Ising model on the rectangular lattice, with J₁, J₂, J₃, J₅, J₇ and J₇′

The infinite rectangular lattice consists of the integer points (x, y), with metric R² = x² + 2y². Each site has a spin σ = ±1, and H = Σ J σᵢσⱼ, counting each pair once, with couplings labelled by symmetry class.

class | R² | example | pairs per site
1 | 1 | (0,0) to (1,0) | 1
2 | 2 | (0,0) to (0,1) | 1
3 | 3 | (0,0) to (1,1) | 2
5 | 6 | (0,0) to (2,1) | 2
7 | 9 | (0,0) to (1,2) | 2
7′ | 9 | (0,0) to (3,0) | 1

Bound the ground-state energy per site, E₀, for (J₁, J₂, J₃, J₅, J₇, J₇′) = (4, 2, 1, 1, −1, 1), (−20, −14, −7, 6, 6, 6), (−4, 3, 4, 3, 4, 3) and (20, 9, 3, 4, −3, −8).

With spatial averages C = ⟨σᵢσⱼ⟩, the energy per site is E = J₁C₁ + J₂C₂ + 2J₃C₃ + 2J₅C₅ + 2J₇C₇ + J₇′C₇′. An inequality that holds in every state of a small cluster can be averaged over all the cluster's symmetry images. That makes it a linear constraint on these moments in any configuration, periodic or not. Below, a, b, c, … are the values on a cluster's sites, in order, and brackets give the classes of their pairs. Each step adds a constraint that the last optimum violates, and minimizes E again. The steps were picked from a wider search, with the final certificate known.

For (4, 2, 1, 1, −1, 1), E = 4C₁ + 2C₂ + 2C₃ + 2C₅ − 2C₇ + C₇′. Term by term, E ≥ −13 at the moments (C₁, C₂, C₃, C₅, C₇, C₇′) = (−1, −1, −1, −1, 1, −1).
On the right triangle a (0,0), b (1,0), c (0,1) [ab in class 1; ac in 2; bc in 3], ⟨(a+b+c)²⟩ = 3 + 2C₁ + 2C₂ + 2C₃ ≥ 1, as the sum is odd, so L₁ = 1 + C₁ + C₂ + C₃ ≥ 0. It was −2 at the last optimum; now linear programming gives E ≥ −9 at (−1, −1, 1, −1, 1, −1).
On the right triangle a (0,0), b (2,1), c (1,2) [bc in 3; ab in 5; ac in 7], (a+b−c)² ≥ 1 gives L₂ = 1 − C₃ + C₅ − C₇ ≥ 0. It was −2, but (−1, 1, −1, −1, 1, −1) still reaches −9.
On (0,0), (3,0), (1,1) [ac in 3; bc in 5; ab in 7′], (a+b+c)² ≥ 1 gives L₃ = 1 + C₃ + C₅ + C₇′ ≥ 0. It was −2; now E ≥ −7 at (−1, 0, 0, 0, 1, −1).
The certificate is E + 7 = 2L₁ + L₂ + L₃ + 2(1 + C₁) + (1 − C₇), in which no term is negative. From above, a search of periodic cells suggests σ = −1 only where 2x + y ≡ 0, 1 mod 4 (4-site cell). Per cell 4 of 4, 2 of 4, 4 of 8, 4 of 8, 0 of 8 and 4 of 4 pairs are antiparallel, which matches the optimum, so E₀ = −7.
Relative to the ordering energy (a uniformly random configuration’s energy minus this one’s), 7, the gap went 86%, 29%, 29%, 0, and dropping one constraint reopens it to 57% (L₁), 29% (L₂) or 29% (L₃). For general couplings the multipliers are J₂ on L₁, (J₂ − 2J₃ + 2J₅)/2 on L₂, (2J₃ + 2J₅ − J₂)/2 on L₃, J₁ − J₂ on (1 + C₁), (2J₃ − J₂ − 2J₅ − 4J₇)/2 on (1 − C₇) and (J₂ − 2J₃ − 2J₅ + 2J₇′)/2 on (1 + C₇′). Varying J₇ alone, the proof holds for J₇ ≤ −1/2. Above −1/2 the structure is beaten by σ = −1 only where x + y ≡ 0 mod 2 (2-site cell), with moments (−1, −1, 1, −1, −1, −1).

For (−20, −14, −7, 6, 6, 6), E = −20C₁ − 14C₂ − 14C₃ + 12C₅ + 12C₇ + 6C₇′. With L₁ to L₃, E ≥ −78 at (1, 1, 1, −1, −1, −1).
On (0,0), (1,0), (2,1) [ab in 1; bc in 3; ac in 5], (a−b+c)² ≥ 1 gives L₄ = 1 − C₁ − C₃ + C₅ ≥ 0. It was −2; now E ≥ −54 at (1, 1, 1, 1, −1, −1).
On (0,0), (0,1), (1,2) [ab in 2; bc in 3; ac in 7], (a−b+c)² ≥ 1 gives L₅ = 1 − C₂ − C₃ + C₇ ≥ 0. It was −2; now E ≥ −40 at (1, 1, 0, 0, 0, −1).
On the sites of L₁, (b+c−a)² ≥ 1 gives L₆ = 1 − C₁ − C₂ + C₃ ≥ 0. It was −1; now E ≥ −38 at (1, 0, 0, 0, −1, −1).
On the straight row a (2,0), b (1,0), c (0,0), d (−1,0) [ab, bc, cd in 1; da in 7′], one of a = b, b = c, c = d, d ≠ a must fail. Their failure rates obey 3(1 − C₁)/2 + (1 + C₇′)/2 ≥ 1, or L₇ = 2 − 3C₁ + C₇′ ≥ 0. It was −2; now E ≥ −162/5 at (3/5, 1/5, −1/5, −3/5, −1, −1/5).
On the sites of L₂, (a+b+c)² ≥ 1 gives L₈ = 1 + C₃ + C₅ + C₇ ≥ 0. It was −4/5; now E ≥ −32 at (1/2, 1/2, 0, −1/2, −1/2, −1/2).
On a (0,−1), b (−1,0), c (0,0), d (1,0), e (2,0), f (1,1), add these lines, whose means follow the arrows:
  −2(bc + cd + de) → −6C₁
  −(ac + df) → −2C₂
  2(ab + ef) − (ad + cf) → 2C₃
  2(ae + bf) → 4C₅
  2af → 2C₇
  2be → 2C₇′
Over 2⁶ states the least sum is −6, so L₉ = 3 − 3C₁ − C₂ + C₃ + 2C₅ + C₇ + C₇′ ≥ 0. It was −1; now E ≥ −94/3 at (1/3, 1, 1/3, −1/3, 1/3, −1).
The certificate is E + 94/3 = (8/3)L₃ + 8L₄ + (34/3)L₅ + 2L₆ + (8/3)L₇ + (2/3)L₉. Take σ = −1 only where x ≡ 0, 1, 2 mod 6 (6-site cell). Per cell 2 of 6, 0 of 6, 4 of 12, 8 of 12, 4 of 12 and 6 of 6 pairs are antiparallel, which matches the optimum, so E₀ = −94/3.
Relative to the ordering energy, 94/3, the gap went 149%, 72%, 28%, 21%, 3.4%, 2.1%, 0, and dropping one constraint reopens it to 21% (L₄), 55% (L₅), 8.5% (L₇) or 2.1% (L₉). Dropping just L₃ or L₆ costs nothing. For general couplings the multipliers are (2J₁ − 3J₂ − 2J₃ + 2J₅ − 8J₇ + 6J₇′)/6 on L₃, (2J₅ − J₂ − 2J₃ − 4J₇)/2 on L₄, (J₁ − 3J₂ − 4J₃ − 2J₅ + 2J₇ + 3J₇′)/6 on L₅, −J₂ − 2J₇ on L₆, (3J₇′ − J₁ − 2J₃ − 4J₅ − 2J₇)/6 on L₇ and (3J₂ + 4J₃ + 2J₅ + 10J₇ − J₁ − 3J₇′)/6 on L₉. Varying J₂ alone, the proof holds for −46/3 ≤ J₂ ≤ −12.

For (−4, 3, 4, 3, 4, 3), E = −4C₁ + 3C₂ + 8C₃ + 6C₅ + 8C₇ + 3C₇′. With L₁ to L₉, E ≥ −16 at (1/3, −1, −1/3, 1/3, −1, −1).
On the sites of L₅, (a+b+c)² ≥ 1 gives L₁₀ = 1 + C₂ + C₃ + C₇ ≥ 0. It was −4/3; now E ≥ −38/3 at (1/3, −1/3, 1/3, −1/3, −1, −1).
On a (0,0), b (−1,0), c (2,0), d (1,2) [ab in 1; cd, da in 7; bc in 7′], one of a = b, b ≠ c, c ≠ d, d ≠ a must fail. Their failure rates obey (1 − C₁)/2 + (1 + C₇′)/2 + 2(1 + C₇)/2 ≥ 1, or L₁₁ = 2 − C₁ + 2C₇ + C₇′ ≥ 0. It was −4/3; now E ≥ −12 at (1/2, −1/2, 0, −1/2, −1/2, −1/2).
On a (0,0), b (1,0), c (3,0), d (0,1), e (3,1), f (2,2), add:
  −2ab → −2C₁
  ce − ad → 0, in class 2
  2(bd + ef) → 4C₃
  2(be + df) → 4C₅
  2(bf + cf) → 4C₇
  2(ac + de) → 4C₇′
  cd − ae → 0, in a further class 8, with R² = 11
Over 2⁶ states the least sum is −6, so L₁₂ = 3 − C₁ + 2C₃ + 2C₅ + 2C₇ + 2C₇′ ≥ 0. It was −1/2; now E ≥ −58/5 at (3/5, −3/5, −1/5, −3/5, −1/5, −1/5).
On a (1,−1), b (−1,0), c (0,0), d (1,0), e (2,0), f (0,1), g (2,1), add:
  −(bc + de) → −2C₁
  cf + eg → 2C₂
  ac + ae → 2C₃
  cg + ef → 2C₅
  af + ag → 2C₇
  2be → 2C₇′
  fg − bd → 0, in a further class 4, with R² = 4
Over 2⁷ states the least sum is −4, so L₁₃ = 2 − C₁ + C₂ + C₃ + C₅ + C₇ + C₇′ ≥ 0. It was −2/5; now E ≥ −56/5 at (3/5, −1/5, −3/5, −1/5, −1/5, −1/5).
The certificate is E + 56/5 = (4/5)L₇ + (19/5)L₈ + 2L₁₀ + (3/5)L₁₂ + L₁₃. Take σ = −1 only where 3x − y ≡ 0, 1, 3, 4, 7 mod 10 (10-site cell). Per cell 2 of 10, 6 of 10, 12 of 20, 12 of 20, 16 of 20 and 6 of 10 pairs are antiparallel, and the moments are (3/5, −1/5, −1/5, −1/5, −3/5, −1/5), so E₀ = −56/5.
Relative to the ordering energy, 56/5, the gap went 43%, 13%, 7.1%, 3.6%, 0, and dropping one constraint reopens it to 21% (L₈), 25% (L₁₀), 2.7% (L₁₂) or 3.6% (L₁₃). Dropping just L₇ costs nothing. The simpler choice of σ = −1 only where y ≡ 0 mod 2 (2-site cell) has moments (1, −1, −1, −1, 1, 1), so the certificate's nonzero term is L₁₂ = 2, and it lies (3/5)·2 = 6/5 above the lower bound.

For (20, 9, 3, 4, −3, −8), E = 20C₁ + 9C₂ + 6C₃ + 8C₅ − 6C₇ − 8C₇′. With L₁ to L₁₃, E ≥ −39 at (−1, 1, −1, −1, 1, 1).
On the sites of L₄, (a+b+c)² ≥ 1 gives L₁₄ = 1 + C₁ + C₃ + C₅ ≥ 0. It was −2; now E ≥ −34 at (−1, 0, 0, 0, 1, 1).
On the straight row a (2,0), b (−1,0), c (0,0), d (1,0) [bc, cd, da in 1; ab in 7′], one of a = b, b ≠ c, c ≠ d, d ≠ a must fail. Their failure rates obey (1 − C₇′)/2 + 3(1 + C₁)/2 ≥ 1, or L₁₅ = 2 + 3C₁ − C₇′ ≥ 0. It was −2; now E ≥ −85/3 at (−1/3, −1/3, −1/3, −1/3, 1, 1).
On a (−1,0), b (2,0), c (1,2), d (0,0) [da in 1; bc, cd in 7; ab in 7′], one of a = b, b = c, c = d, d ≠ a must fail. Their failure rates obey (1 − C₇′)/2 + 2(1 − C₇)/2 + (1 + C₁)/2 ≥ 1, or L₁₆ = 2 + C₁ − 2C₇ − C₇′ ≥ 0. It was −4/3; now E ≥ −28 at (−1/3, −2/3, 0, −2/3, 1/3, 1).
On (0,0), (1,0), (3,0) [ab in 1; bc in 4; ac in 7′], (a+b−c)² ≥ 1 gives 1 + C₁ − C₇′ − C₄ ≥ 0. On a (0,0), b (2,0), c (0,1), d (2,1), e (1,2) [ac, bd in 2; ce, de in 3; ab, cd in 4; ad, bc in 5; ae, be in 7], ⟨(a+b+c+d−e)²⟩ = 5 + 4C₂ − 4C₃ + 4C₅ − 4C₇ + 4C₄ ≥ 1, so 1 + C₂ − C₃ + C₅ − C₇ + C₄ ≥ 0. Adding these two cancels C₄ and leaves L₁₇ = 2 + C₁ + C₂ − C₃ + C₅ − C₇ − C₇′ ≥ 0. It was −1; now E ≥ −73/3 at (−1/3, −1/3, −1/3, −1/3, 1/3, 1).
On a (0,−1), b (−1,0), c (0,0), d (1,0), e (2,0), f (−1,1), g (0,1), k (1,1), add:
  3bc + 2(cd + de) + fg + gk → 9C₁
  2cg + bf + dk → 4C₂
  2dg + bg + cf + ck − ab → 4C₃
  ae + bk + df + eg → 4C₅
  −(af + ak) → −2C₇
  −3be → −3C₇′
  fk − ce → 0, in class 4
Over 2⁸ states the least sum is −8, so L₁₈ = 8 + 9C₁ + 4C₂ + 4C₃ + 4C₅ − 2C₇ − 3C₇′ ≥ 0. It was −8/3; now E ≥ −20 at (−1/3, −2/3, 0, 1/3, 1/3, 1).
On the sites of L₃, (a−b+c)² ≥ 1 gives L₁₉ = 1 + C₃ − C₅ − C₇′ ≥ 0. It was −1/3; now E ≥ −339/17 at (−7/17, −11/17, 1/17, 5/17, 7/17, 13/17).
On the sites of L₅, (a+b−c)² ≥ 1 gives L₂₀ = 1 + C₂ − C₃ − C₇ ≥ 0. It was −2/17; now E ≥ −457/23 at (−9/23, −13/23, 1/23, 5/23, 9/23, 19/23).
On the sites of L₁₈, add:
  2bc + cd + de + fg + gk → 6C₁
  2cg + bf + dk → 4C₂
  bg + cf + ck + dg − (ab + ad) → 2C₃
  bk + df → 2C₅
  −(af + ak) → −2C₇
  −2be → −2C₇′
  fk − ce → 0, in class 4
Over 2⁸ states the least sum is −6, so L₂₁ = 3 + 3C₁ + 2C₂ + C₃ + C₅ − C₇ − C₇′ ≥ 0. It was −6/23; now E ≥ −59/3 at (−1/3, −1/3, 0, 0, 1/3, 1).
The certificate is E + 59/3 = (2/3)L₁₅ + (4/9)L₁₆ + (11/9)L₁₇ + (14/9)L₁₈ + (2/9)L₁₉ + (7/9)L₂₁. Take σ = −1 only where 2x − y ≡ 0, 1, 3 mod 6 (6-site cell). Per cell 4 of 6, 4 of 6, 6 of 12, 6 of 12, 4 of 12 and 0 of 6 pairs are antiparallel, which matches the optimum, so E₀ = −59/3.
Relative to the ordering energy, 59/3, the gap went 98%, 73%, 44%, 42%, 24%, 1.7%, 1.4%, 1.0%, 0, and dropping one constraint reopens it to 6.8% (L₁₅), 2.7% (L₁₆), 3.4% (L₁₇), 10% (L₁₈) or 1.0% (L₂₁). Dropping just L₁₉ costs nothing. As C₁ = −1/3 + (1/3)L₁₅ + (1/18)L₁₆ − (2/9)L₁₇ − (1/18)L₁₈ − (2/9)L₁₉ + (2/9)L₂₁, any configuration within ε of E₀ has −1/3 − ε ≤ C₁ ≤ −1/3 + (1/2)ε.

The searches whose results were kept took 1 s.